Temple's inequality by Wick ordering in two dimensions

(a) A particle in two dimensions has H = −∇² + V with V = x⁴/4 + x²y² + y⁴/2 + xy²/4 (ħ²/2m = 1). E₀ is its lowest energy. Enclose E₀ from the mean and variance of H in a Gaussian.
(b) As in (a), with V = x⁴/4 + x²y² + y⁴/2 + xy²/4 + y².
(c) As in (a), with V = x⁴/4 + x²y² + y⁴/2 + xy²/4 + 4y².

Bounds are rounded outwards (lower ones down, upper ones up), and energy variances are rounded up. Gaps and percentages come from the rounded numbers as printed.

(a) The ground state is unchanged by every reversal of coordinates that keeps V; let E₁ be the next such level. With V₀ = x² + y²,
  V − V₀ = (1/4)(x² + 4y²/3 − 2)² + y⁴/18 + (1/3)(xy + 3y/8)² + 55y²/192 − 1
V₀'s first such excited state is the one that grows as x times its Gaussian, at 1 + 1 + 2 = 4, so E₁ ≥ 4 − 1 = 3 = ρ. If E₁ ≥ ρ, then (H − E₀)(H − ρ) ≥ 0, so a state of mean energy η < ρ and variance σ² gives Temple's bounds η − σ²/(ρ − η) ≤ E₀ ≤ η.

If a Gaussian φ² gives x the variance α, the Wick powers :x²: = x² − α, :x³: = x³ − 3αx and :x⁴: = x⁴ − 6αx² + 3α² are orthogonal, with ⟨(:xⁿ:)²⟩ = n!αⁿ. Mixed powers are their products. In them, the constant term of Hφ/φ is η and the rest gives σ².

Take φ = e^(−x²/2 − y²), with variances (1/2, 1/4). Then
  Hφ/φ = x⁴/4 + x²y² + y⁴/2 + xy²/4 − x² − 4y² + 3
    = (1/4):x⁴: + :x²y²: + (1/2):y⁴: + (1/4):xy²: − (11/4):y²: + (1/16):x: + 61/32
  σ² = (1/4)²(3/2) + (1/16) + (1/2)²(3/32) + (1/4)²(1/16) + (11/4)²(1/8) + (1/16)²(1/2) ≤ 1.14
with 83% of that from :y²:. So η = 61/32 and E₀ ≥ 61/32 − 1.14/(3 − 61/32) = 24191/28000 > 0.863.

Take φ = e^(−x²/2 − 2y²/3), with variances (1/2, 3/8). Then
  Hφ/φ = x⁴/4 + x²y² + y⁴/2 + xy²/4 − x² − 16y²/9 + 7/3
    = (1/4):x⁴: + :x²y²: + (1/2):y⁴: + (1/4):xy²: + (1/8):x²: − (11/72):y²: + (3/32):x: + 673/384
  σ² = (1/4)²(3/2) + (9/64) + (1/2)²(243/512) + (1/4)²(9/64) + (1/8)²(1/2) + (11/72)²(9/32) + (3/32)²(1/2) ≤ 0.381
with 37% of that from :x²y²:. So η = 673/384 and E₀ ≥ 673/384 − 0.381/(3 − 673/384) > 1.447.

So 1.447 ≤ E₀ ≤ 1.753, a gap of 18% of the zero-point energy (1.72). Numerically (uncertified) E₀ ≈ 1.7199. On the same scale the lower bounds 0.863 and 1.447 miss it by 50% and 16%, and the upper bounds 1.907 and 1.753 by 11% and 1.9%.

(b) With V₀ = x² + 9y²/4,
  V − V₀ = (1/4)(x² + 6y²/5 − 2)² + (7/50)(y² − 25/28)² + (2/5)(xy + 5y/16)² + 103y²/640 − 249/224
V₀'s first such excited state is the one that grows as x times its Gaussian, at 1 + 3/2 + 2 = 9/2, so E₁ ≥ 9/2 − 249/224 > 33/10 = ρ.

Take φ = e^(−x²/2 − y²), with variances (1/2, 1/4). Then
  Hφ/φ = x⁴/4 + x²y² + y⁴/2 + xy²/4 − x² − 3y² + 3
    = (1/4):x⁴: + :x²y²: + (1/2):y⁴: + (1/4):xy²: − (7/4):y²: + (1/16):x: + 69/32
  σ² = (1/4)²(3/2) + (1/16) + (1/2)²(3/32) + (1/4)²(1/16) + (7/4)²(1/8) + (1/16)²(1/2) ≤ 0.569
with 67% of that from :y²:. So η = 69/32 and E₀ ≥ 69/32 − 0.569/(33/10 − 69/32) > 1.658.

Take φ = e^(−x²/2 − 5y²/6), with variances (1/2, 3/10). Then
  Hφ/φ = x⁴/4 + x²y² + y⁴/2 + xy²/4 − x² − 16y²/9 + 8/3
    = (1/4):x⁴: + :x²y²: + (1/2):y⁴: + (1/4):xy²: + (1/20):x²: − (17/45):y²: + (3/40):x: + 2527/1200
  σ² = (1/4)²(3/2) + (9/100) + (1/2)²(243/1250) + (1/4)²(9/100) + (1/20)²(1/2) + (17/45)²(9/50) + (3/40)²(1/2) ≤ 0.268
with 35% of that from :x⁴:. So η = 2527/1200 and E₀ ≥ 2527/1200 − 0.268/(33/10 − 2527/1200) > 1.881.

So 1.881 ≤ E₀ ≤ 2.106, a gap of 11% of the zero-point energy. Numerically (uncertified) E₀ ≈ 2.0812. On the same scale the lower bounds 1.658 and 1.881 miss it by 20% and 9.6%, and the upper bounds 2.157 and 2.106 by 3.6% and 1.2%.

(c) With V₀ = x² + 49y²/9,
  V − V₀ = (1/4)(x² + 4y²/3 − 32/15)² + (1/18)(y² + 3x/4 − 4/5)² + (1/3)(xy + y/4)² + (17/480)(x + 16/17)² + 11y²/240 − 512/425
V₀'s first such excited state is the one that grows as x times its Gaussian, at 1 + 7/3 + 2 = 16/3, so E₁ ≥ 16/3 − 512/425 > 41/10 = ρ.

Take φ = e^(−x²/2 − y²), with variances (1/2, 1/4). Then
  Hφ/φ = x⁴/4 + x²y² + y⁴/2 + xy²/4 − x² + 3
    = (1/4):x⁴: + :x²y²: + (1/2):y⁴: + (1/4):xy²: + (5/4):y²: + (1/16):x: + 93/32
  σ² = (1/4)²(3/2) + (1/16) + (1/2)²(3/32) + (1/4)²(1/16) + (5/4)²(1/8) + (1/16)²(1/2) ≤ 0.381
with 51% of that from :y²:. So η = 93/32 and E₀ ≥ 93/32 − 0.381/(41/10 − 93/32) > 2.587.

Take φ = e^(−x²/2 − 9y²/8), with variances (1/2, 2/9). Then
  Hφ/φ = x⁴/4 + x²y² + y⁴/2 + xy²/4 − x² − 17y²/16 + 13/4
    = (1/4):x⁴: + :x²y²: + (1/2):y⁴: + (1/4):xy²: − (1/36):x²: + (5/48):y²: + (1/18):x: + 1247/432
  σ² = (1/4)²(3/2) + (4/81) + (1/2)²(128/2187) + (1/4)²(4/81) + (1/36)²(1/2) + (5/48)²(8/81) + (1/18)²(1/2) ≤ 0.164
with 57% of that from :x⁴:. So η = 1247/432 and E₀ ≥ 1247/432 − 0.164/(41/10 − 1247/432) > 2.751.

So 2.751 ≤ E₀ ≤ 2.887, a gap of 4.7% of the zero-point energy. Numerically (uncertified) E₀ ≈ 2.8725. On the same scale the lower bounds 2.587 and 2.751 miss it by 9.9% and 4.2%, and the upper bounds 2.907 and 2.887 by 1.2% and 0.50%.